Ground-state phase diagram of the Ising model on the Shastry–Sutherland lattice

The infinite Shastry–Sutherland lattice has sites (1,−2), (−2,−1), (2,1), (−1,2), repeated with periods (6,0) and (0,6), with metric R² = x² + y². Each site has a spin σ = ±1, and H = Σ J σᵢσⱼ − Σ h σᵢ, counting each pair once, with couplings labelled by symmetry class.

class | R² | example | pairs per site
1 | 8 | (4,−1) to (2,1) | 1/2
2 | 10 | (2,1) to (−1,2) | 2
4 | 32 | (1,−2) to (5,2) | 1/2

Bound the ground-state energy per site, E₀, for all real J₁, J₂, J₄ and h.

With spatial averages M = ⟨σ⟩ and C = ⟨σᵢσⱼ⟩, the energy per site is E = −hM + (1/2)J₁C₁ + 2J₂C₂ + (1/2)J₄C₄. An inequality that holds in every state of a small cluster can be averaged over all the cluster's symmetry images. That makes it a linear constraint on these moments in any configuration, periodic or not. Below, a, b, c, … are the values on a cluster's sites, in order, and brackets give the classes of their pairs. A star marks the image under reversal of all spins.

On the pair a (1,−2), b (5,2) [in class 4], L₁ = ⟨(1−a)(1−b)⟩ = 1 − 2M + C₄ ≥ 0.
On (2,1), (−1,2) [in class 2], L₂ = ⟨(1−a)(1−b)⟩ = 1 − 2M + C₂ ≥ 0.
On (4,−1), (2,1) [in class 1], L₃ = ⟨(1−a)(1−b)⟩ = 1 − 2M + C₁ ≥ 0.
On the triangle a (1,−2), b (2,1), c (5,2) [ab, bc in class 2; ac in 4], ⟨(a−b+c)²⟩ = 3 − 4C₂ + 2C₄ ≥ 1, as the sum is odd, so L₄ = 1 − 2C₂ + C₄ ≥ 0.
On the sites of L₄, (a+b+c)² ≥ 1 gives L₅ = 1 + 2C₂ + C₄ ≥ 0.
On (2,1), (−1,2), (1,4) [bc in 1; ab, ac in 2], (b+c−a)² ≥ 1 gives L₆ = 1 + C₁ − 2C₂ ≥ 0.
On the sites of L₆, (a+b+c)² ≥ 1 gives L₇ = 1 + C₁ + 2C₂ ≥ 0.
On the rhombus a (1,−2), b (4,−1), c (2,1), d (5,2) [bc in 1; ab, ac, bd, cd in 2; ad in 4], ⟨(a+b+c+d−1)²⟩ = 5 − 8M + 2C₁ + 8C₂ + 2C₄ ≥ 1, so L₈ = 2 − 4M + C₁ + 4C₂ + C₄ ≥ 0.

These and their starred images, with the obvious 1 − C₁ ≥ 0 and 1 − C₄ ≥ 0, enclose a polytope with 12 vertices, listed here up to reversal. As E is linear, its least value at a vertex bounds E₀ from below.

vertex | k with Lₖ = 0 | M | C₁ | C₂ | C₄ | E
I | 1, 2, 3, 4, 6 | 1 | 1 | 1 | 1 | (J₁ + 4J₂ + J₄ − 2h)/2
II | 1, 2, 3, 8 | 1/2 | 0 | 0 | 0 | −h/2
III | 2, 2*, 5, 7, 8, 8* | 0 | 1 | −1 | 1 | (J₁ − 4J₂ + J₄)/2
IV | 1, 1*, 3, 3*, 4, 5, 6, 7, 8, 8* | 0 | −1 | 0 | −1 | (−J₁ − J₄)/2
V | 1, 1*, 4, 5 | 0 | 1 | 0 | −1 | (J₁ − J₄)/2
VI | 3, 3*, 6, 7 | 0 | −1 | 0 | 1 | (J₄ − J₁)/2
VII | 1, 2, 5, 8 | 1/3 | 1 | −1/3 | −1/3 | (3J₁ − 4J₂ − J₄ − 2h)/6
VIII | 2, 3, 7, 8 | 1/3 | −1/3 | −1/3 | 1 | (3J₄ − J₁ − 4J₂ − 2h)/6

Periodic structures realize these:
I: σ = +1 everywhere.
II: σ = −1 only where x − y ≡ 1 mod 3 (4-site cell).
III: σ = −1 only where x ≡ 1 mod 2 (4-site cell).
IV: σ = −1 only where y ≡ 2 mod 3 (4-site cell).
V: σ = −1 only where y ≡ 1, 8, 10, 11 mod 12 (8-site cell).
VI: σ = −1 only where y ≡ 0, 3 mod 4 (8-site cell).
VII: σ = −1 only where y ≡ 1, 8 mod 9 (12-site cell).
VIII: σ = −1 only where y ≡ 1, 5 mod 9 (12-site cell).

As all 12 are realized, the bound is always exact. A realized vertex is a ground state wherever no adjacent vertex (in brackets) is lower, for example:
VI: J₁ + 2J₂ ≥ h (I), J₁ + 2J₂ + h ≥ 0 (I*), J₄ ≤ 0 (IV), J₁ ≥ 2J₂ + h (VIII), J₁ + h ≥ 2J₂ (VIII*).
VII: 4J₂ + J₄ ≥ h (I), 4J₂ + J₄ ≥ 3J₁ + h (II), 2J₄ + h ≥ 4J₂ (III), 2J₂ + h ≥ 3J₁ + J₄ (IV), 2J₂ + h ≥ J₄ (V).
VIII: J₁ + 4J₂ ≥ h (I), J₁ + 4J₂ ≥ 3J₄ + h (II), 2J₁ + h ≥ 4J₂ (III), 2J₂ + h ≥ J₁ + 3J₄ (IV), 2J₂ + h ≥ J₁ (VI).

The last table starts from the box in which each moment has its own range, and admits the Lₖ by cluster size. It counts the region's vertices and those that a structure realizes. The searches whose results were kept took under 0.01 s, with candidate clusters and inequalities already listed.

inequalities | vertices | realized | relative volume
none | 16 | 2 | 8.00
up to 2 sites | 9 | 3 | 2.00
up to 3 sites | 12 | 10 | 1.04
up to 4 sites | 12 | 12 | 1.00